Density-matrix conditions for a C₁₂H₁₂ non-Kekulé diradical with one square in the Hubbard model

The molecule is C₁₂H₁₂, with the SMILES [CH2]C=C(C=C)C=C1C(=C)C=C1[CH2]. Its 12 carbons, numbered in that order, have one π orbital each, and the 12 bonds are 1–2–3–4–5, 6–7–8–9, 10–11–12, 3–6, 7–11 and 8–10. The Hamiltonian is H = −t Σ hᵢⱼ + U Σ nᵢ↑nᵢ↓, where hᵢⱼ = Σσ (c†ᵢσ cⱼσ + h.c.) hops along a bond. Here t = 1 and U = 3, so energies are in units of t.

We bound E₀, the lowest energy of this finite lattice model with 12 π electrons and any spin, by minimizing ⟨H⟩ under conditions that every two-electron density matrix obeys. The dual solutions are verified in interval arithmetic.

Bounds are rounded outwards (lower ones down, upper ones up, after a tiny safety margin that can shift even round values). Gaps, gains and their percentages come from the printed numbers.

The Hückel levels are ±2.384, ±1.908, ±1 (twice), ±0.823 and 0 (twice), so 12 free electrons leave an open shell, with two in the two orbitals at 0. The best determinant found, with Sᶻ = 1, gives E₀ ≤ −6.796 and a Lanczos vector of spin 1 over 853,776 determinants gives E₀ ≤ −7.844, a correlation energy of 1.048.

Averaged over spin rotations and the four permutations of the atoms that preserve H, the one- and two-electron density matrices have 1974 distinct entries, which fix ⟨H⟩ and are tied by ⟨Σnᵢ⟩ = 12 and ⟨c†c(Σnᵢ − 12)⟩ = 0. Condition D asks for ⟨A†A⟩ ≥ 0 for every combination A of products cc, which gives blocks of 78 singlet and 66 triplet pairs. Alone, it lets all 66 electron pairs take the ground state of two electrons with the one-body terms divided by 11. That energy is at least −0.3941 for a singlet and −0.3902 for a triplet, so E₀ ≥ 66×(−0.3941) = −26.0106. This puts 9.16 electrons in one orbital.

Q does the same for c†c†, and G for c†c less a constant, with 144 charge and 144 spin operators. T1 and T2 ask for ⟨A†A + AA†⟩ ≥ 0 with A made of ccc or of c†cc, in which three-electron terms cancel. Here their terms lie on at most two atoms or on one of the 16 connected triples. Symmetry splits the blocks further.

conditions | largest block | seconds | E₀ ≥ | gap/correlation energy
DQ | 42 | 4.8 | −10.579 | 261%
DG | 72 | 13 | −8.323 | 46%
DQG | 72 | 14 | −8.267 | 40%
DQG + T1 | 81 | 19 | −8.150 | 29%
DQG + T2 terms within a bond | 72 | 14 | −8.267 | 40%
DQG + T2 terms on any two atoms | 200 | 25 | −8.095 | 24%
DQG + T1 + T2 | 251 | 40 | −8.024 | 17%

The optima found violate the missing conditions by these lowest eigenvalues, for A with a unit vector of coefficients over distinct products of spin orbitals.

optimum | Q (singlet, triplet) | G (charge, spin) | T1 (spin ½, 3/2) | T2 (spin ½, 3/2)
D | −4.8, −4.8 | −24, −46 | −3.8, −2.5 | −23, −22
DQ | imposed | −0.64, −0.52 | −0.089, −0.048 | −0.61, −0.58
DG | −0.075, −0.012 | imposed | −0.036, −0.020 | −0.052, −0.027
DQG | imposed | imposed | −0.013, −0.021 | −0.048, −0.029
DQG + T1 | imposed | imposed | imposed | −0.043, −0.024

A most violated T2 operator at the DQG optimum has 3%, 93% and 4% of its weight on one, two and three atoms. Of the 0.243 that T1 and T2 gain together, T1 alone brings 48% and T2 within bonds 0%. Taking one block out of DQG lowers its unrounded bound by 0.285 for G's spin block, 0.108 for G's charge block, 0.051 for D's singlets and 0.051 for Q's singlets, and by under 0.001 for D's triplets or Q's triplets. Some of the uncertified optimal moments compare with the symmetry-averaged trial state's as follows.

moment | DQ | DQG | all five | trial state
⟨n₁↑n₁↓⟩ | 0.051 | 0.089 | 0.096 | 0.098
⟨n₂↑n₂↓⟩ | 0.063 | 0.123 | 0.128 | 0.131
⟨n₃↑n₃↓⟩ | 0.060 | 0.124 | 0.142 | 0.146
⟨n₆↑n₆↓⟩ | 0.067 | 0.121 | 0.130 | 0.136
⟨n₇↑n₇↓⟩ | 0.059 | 0.118 | 0.131 | 0.138
⟨h₁₂⟩ | 1.528 | 1.367 | 1.385 | 1.413
⟨h₂₃⟩ | 0.831 | 0.873 | 0.858 | 0.829
⟨h₃₆⟩ | 0.994 | 0.990 | 1.016 | 1.019
⟨h₆₇⟩ | 1.273 | 1.145 | 1.158 | 1.154
⟨h₇₈⟩ | 0.611 | 0.701 | 0.702 | 0.675
⟨S₁·S₂⟩ | −1.169 | −0.473 | −0.458 | −0.470
⟨S₂·S₃⟩ | −0.415 | −0.202 | −0.186 | −0.161
⟨S₃·S₆⟩ | −0.541 | −0.246 | −0.250 | −0.240
⟨S₆·S₇⟩ | −0.836 | −0.318 | −0.315 | −0.305
natural occupation 5 | 1.881 | 1.770 | 1.771 | 1.769
natural occupation 6 | 1.000 | 1.000 | 0.999 | 1.000
natural occupation 7 | 1.000 | 1.000 | 0.999 | 1.000
natural occupation 8 | 0.119 | 0.230 | 0.231 | 0.231

As U varies, the first three rungs give these lower bounds.

U | best determinant | trial spin | E₀ ≤ | DQ | DG | DQG | last gap/correlation energy
−4 | −29.105 | 0 | −30.569 | −264.001 | −31.204 | −31.118 | 38%
1 | −11.418 | 1 | −11.625 | −12.429 | −11.723 | −11.706 | 39%
2 | −8.800 | 1 | −9.507 | −11.366 | −9.798 | −9.756 | 35%
4 | −5.440 | 1 | −6.569 | −9.948 | −7.183 | −7.121 | 49%
8 | −2.923 | 1 | −3.799 | −8.216 | −4.524 | −4.472 | 77%
16 | −1.490 | 1 | −1.993 | −6.304 | −2.541 | −2.522 | 105%